Pair binding on a six-site cluster with eight bonds in the repulsive Hubbard model, over a range of U

The six sites have one orbital each, and the eight bonds are 1–2–3–4–5–6, 1–6, 2–5 and 3–6. The Hamiltonian is H = −t Σ hᵢⱼ + U Σ nᵢ↑nᵢ↓, where hᵢⱼ = Σσ (c†ᵢσ cⱼσ + h.c.) hops along a bond. Here t = 1, so energies are in units of t.

E(N) is the lowest energy of this finite model with N electrons, and Δ = E(6) + E(4) − 2E(5) is negative when a pair binds. What is its sign throughout 3 ≤ U ≤ 12?

Lower bounds are rounded down, intervals where Δ's sign is proved are rounded inwards, and those that contain a change of sign outwards. Percentages come from the printed intervals.

The one-electron levels are ±2.732, ±0.732 and 0 (twice), so five free electrons leave an open shell, with one in the two orbitals at 0. Values on a grid prove nothing in between, but each E is a minimum of functions linear in U, and so is concave. It therefore lies above the chord through any two lower bounds, between their points, and below the straight line ⟨H(U)⟩ of any one trial state, whose slope is that state's number of doubly occupied sites. The lower bounds below come from verified Cholesky factorizations (the numbers of multiplets are 225 for N = 4, 300 for N = 5 and 400 for N = 6; 0.4 s in all), and the lines from the lowest state at each point, rounded upwards.

U | E(4) ≥ | line above E(4) | E(5) ≥ | line above E(5) | E(6) ≥ | line above E(6)
3 | −5.4090 | −6.3468 + 0.3127U | −4.7550 | −6.1967 + 0.4807U | −4.1709 | −6.022 + 0.6171U
4 | −5.1384 | −6.0716 + 0.2334U | −4.3346 | −5.7981 + 0.366U | −3.6247 | −5.5566 + 0.4831U
5 | −4.9345 | −5.8227 + 0.1777U | −4.0130 | −5.4215 + 0.2818U | −3.1924 | −5.1255 + 0.3867U
6 | −4.7777 | −5.6073 + 0.1383U | −3.7635 | −5.086 + 0.2205U | −2.8431 | −4.7352 + 0.3154U
7.2 | −4.6328 | −5.3907 + 0.1053U | −3.5324 | −4.7407 + 0.1679U | −2.5047 | −4.3181 + 0.2519U
8 | −4.5553 | −5.2683 + 0.0892U | −3.4323 | −4.3214 + 0.1112U | −2.3168 | −4.0687 + 0.2191U
9 | −4.4743 | −5.1357 + 0.0736U | −3.3313 | −4.1555 + 0.0916U | −2.1151 | −3.7861 + 0.1857U
12 | −4.3021 | −4.8391 + 0.0448U | −3.1175 | −3.7804 + 0.0553U | −1.6672 | −3.1025 + 0.1197U

The lines above E(5) from U = 9 and 12 meet at U ≈ 10.333, at a height of −3.2090. The rival chord, under the mean of E(4) and E(6), is at −3.1569 there and clears both ends too, so Δ > 0 on that whole interval. Between U = 8 and 9, the chord under E(5) minus the line −4.6685 + 0.15415U above the mean of E(4) and E(6) goes from 0.0030 to −0.05015, which gives Δ < 0 from 8 up to 8.05. Between U = 9 and 8, the chord under the mean of E(4) and E(6) minus the line −4.1555 + 0.0916U above E(5) goes from 0.0364 to −0.01335, which gives Δ > 0 from 9 down to 8.269. The points were chosen one at a time, each near the middle of a long stretch that was still open. Using every interval's chords and the lines from its two ends, they decide this much:

point added | proved | share of the range left open
3 and 12 | Δ < 0 on (3, 3.12); Δ > 0 on (11.1, 12) | 89%
8 | Δ < 0 on (3, 3.17) and (7.98, 8.03); Δ > 0 on (9.71, 12) | 72%
6 | Δ < 0 on (3, 3.25), (5.55, 6.76) and (7.74, 8.03); Δ > 0 on (9.71, 12) | 55%
4 | Δ < 0 on (3, 4.63), (5.21, 6.76) and (7.74, 8.03); Δ > 0 on (9.71, 12) | 36%
9 | Δ < 0 on (3, 4.63), (5.21, 6.76) and (7.74, 8.05); Δ > 0 on (8.15, 12) | 18%
7.2 | Δ < 0 on (3, 4.63) and (5.21, 8.05); Δ > 0 on (8.15, 12) | 7.6%
5 | Δ < 0 on (3, 8.05); Δ > 0 on (8.15, 12) | 1.1%

Δ changes sign somewhere in 8.05 ≤ U ≤ 8.15. Repulsion alone thus binds a pair here: at U = 5, two copies of the cluster gain at least 0.1002 (in units of t) by holding 4 and 6 electrons instead of 5 each.